Sturmian bounds for H₇⁶⁺ as a piece of the diamond lattice

Nuclei 1–7, each of charge 1, are fixed at (0,0,1), (0,4,1), (1,1,2), (1,3,0), (2,2,1), (3,3,2) and (4,4,1), in units of 1/√3. An electron in ℝ³, at distances r₁, …, r₇ from them, has H = −½Δ − 1/r₁ − … − 1/r₇ in atomic units. We enclose its ground energy E.

Bounds are rounded outwards (lower ones down, upper ones up), and the ratios Mv/v up for E's lower bound and down for its upper one. Gaps and percentages of −E come from the printed bounds.

The point group Cs makes the sites within {1,7} and {3,6} equivalent. The table gives the distances Rᵢⱼ, the potential of the other charges Zⱼ, and ⟨H⟩ (rounded up) in each nucleus's own 1s orbital. Distances, overlaps and matrices are shown rounded, but used unrounded.
site | to 1 | to 2 | to 3 | to 4 | to 5 | to 6 | to 7 | Σ Zⱼ/Rᵢⱼ | 1s energy
1 | 0 | 2.31 | 1 | 1.91 | 1.63 | 2.52 | 3.27 | 3.27 | −3.38
2 | 2.31 | 0 | 1.91 | 1 | 1.63 | 1.91 | 2.31 | 3.52 | −3.59
3 | 1 | 1.91 | 0 | 1.63 | 1 | 1.63 | 2.52 | 4.14 | −3.93
4 | 1.91 | 1 | 1.63 | 0 | 1 | 1.63 | 1.91 | 4.27 | −4.03
5 | 1.63 | 1.63 | 1 | 1 | 0 | 1 | 1.63 | 4.84 | −4.34
Site 5 gives E ≤ −4.34, and merging all 7 units of charge gives E ≥ −24.5.

In the inner product of −½Δ + k²/2, k/rᵢ = Σₙ Pᵢₙ/n, where Pᵢₙ projects on the n² Sturmians of shell n about site i (hydrogen orbitals, all with exponent k). So H ≥ −k²/2 exactly when K = Σ ZᵢPᵢₙ/n is at most k (Birman–Schwinger). Past shell N, replacing 1/n by 1/(N+1) raises K and gives a lower bound on E, while replacing it by 0 gives an upper bound. As Σₙ Pᵢₙ = 1, either leaves a finite matrix.

For N = 1, K ≤ 3.5 + ½Σ ZᵢPᵢ₁, and that sum's nonzero eigenvalues are those of Mᵢⱼ = S(Rᵢⱼ)Zⱼ, with the overlap S(R) = (1+kR)e^(−kR). For a positive v, the top one lies between the least and greatest (Mv)ᵢ/vᵢ (Collatz–Wielandt). At k = 4.15, S(1) = 0.081, S(1.63) = 0.0089, S(1.91) = 0.0032, S(2.31) = 0.00073 and the rest are under 0.0005. Here are M, with its columns summed over equivalent sites, and a v:
M | 1,7 | 2 | 3,6 | 4 | 5 | v | Mv/v
1 | 1.000 | 0.001 | 0.082 | 0.003 | 0.009 | 1 | 1.095
2 | 0.001 | 1 | 0.006 | 0.081 | 0.009 | 1 | 1.098
3 | 0.082 | 0.003 | 1.009 | 0.009 | 0.081 | 1 | 1.184
4 | 0.006 | 0.081 | 0.018 | 1 | 0.081 | 1 | 1.187
5 | 0.018 | 0.009 | 0.162 | 0.081 | 1 | 1 | 1.271
So K ≤ 3.5 + 1.271/2 ≤ 4.15, and E ≥ −8.61125.
For the upper bound, K ≥ Σ ZᵢPᵢ₁. At k = 2.1, S(1) = 0.380, S(1.63) = 0.144, S(1.91) = 0.090, S(2.31) = 0.046, S(2.52) = 0.032 and S(3.27) = 0.0083. Here are M, with its columns summed over equivalent sites, and a v:
M | 1,7 | 2 | 3,6 | 4 | 5 | v | Mv/v
1 | 1.008 | 0.046 | 0.411 | 0.090 | 0.144 | 8 | 2.110
2 | 0.092 | 1 | 0.180 | 0.380 | 0.144 | 9 | 2.125
3 | 0.411 | 0.090 | 1.144 | 0.144 | 0.380 | 12 | 2.147
4 | 0.180 | 0.380 | 0.287 | 1 | 0.380 | 13 | 2.105
5 | 0.287 | 0.144 | 0.759 | 0.380 | 1 | 16 | 2.102
So K reaches 2.102 ≥ 2.1, and E ≤ −2.205.

More shells, with k tuned, give these bounds in interval arithmetic. Only functions invariant under Cs are needed, as the ground state is positive.
N | functions | tail 7/(N+1) | lower | upper | gap/(−E) | time
1 | 5 | 7/2 | −8.39 | −2.22 | 121% | 30 ms
2 | 22 | 7/3 | −5.74 | −3.51 | 44% | 20 ms
3 | 58 | 7/4 | −5.25 | −4.44 | 16% | 30 ms
4 | 120 | 7/5 | −5.16 | −4.91 | 4.9% | 30 ms
6 | 350 | 1 | −5.127 | −5.092 | 0.68% | 0.1 s
8 | 768 | 7/9 | −5.121 | −5.107 | 0.27% | 0.5 s
11 | 1870 | 7/12 | −5.1177 | −5.1123 | 0.11% | 3.0 s
From N = 6 to 11 the gap falls like N^−3.1. The upper bound passes site 5's −4.34 by N = 3. An uncertified Ritz calculation in 337 Gaussians gives −5.1156.

A cut only misprices the weight beyond it. Here, uncertified, are the N = 11 trial state's weights ⟨Pᵢₙ⟩ in percent, the Gaussians' ⟨1/rᵢ⟩ = −∂E/∂Zᵢ, and the same derivative of the N = 2 lower bound.
site | n=1 | 2 | 3 | 4 | 5 | 6 | n>6 | ⟨1/rᵢ⟩ | at N=2
1 | 2.9 | 12.7 | 29.1 | 32.3 | 16.1 | 3.7 | 3.2 | 0.624 | 0.963
2 | 6.1 | 21.0 | 36.5 | 26.6 | 6.3 | 1.4 | 2.1 | 0.742 | 1.02
3 | 16.5 | 33.0 | 33.6 | 13.6 | 1.6 | 0.6 | 1.1 | 0.962 | 1.26
4 | 22.2 | 38.4 | 29.3 | 7.7 | 1.1 | 0.5 | 0.8 | 1.07 | 1.33
5 | 46.2 | 40.7 | 10.6 | 1.5 | 0.6 | 0.1 | 0.3 | 1.41 | 1.72
So ⟨−½Δ⟩ ≈ −5.116 + 2×0.624 + 0.742 + 2×0.962 + 1.07 + 1.41 ≈ 1.3. Cutting only some sites from 8 shells to 2 drops the lower bound from −5.121 to −5.396 for {1,7} (5.4% of −E), −5.207 for {2} (1.7%), −5.202 for {3,6} (1.6%), −5.146 for {4} (0.49%) and −5.129 for {5} (0.16%).

Taking one nucleus away, with the others fixed, releases its repulsion less the rise in E:
removed | N | new E | repulsion lost | net energy released
1 | 7 | [−4.543, −4.528] | [3.2711, 3.2712] | [2.681, 2.702]
2 | 9 | [−4.4399, −4.4312] | [3.5228, 3.5229] | [2.836, 2.851]
3 | 7 | [−4.293, −4.274] | [4.1443, 4.1444] | [3.300, 3.326]
4 | 9 | [−4.1990, −4.1894] | [4.2692, 4.2693] | [3.340, 3.356]
5 | 9 | [−3.9141, −3.9051] | [4.8371, 4.8372] | [3.624, 3.639]
Losing nucleus 5 provably releases most among these.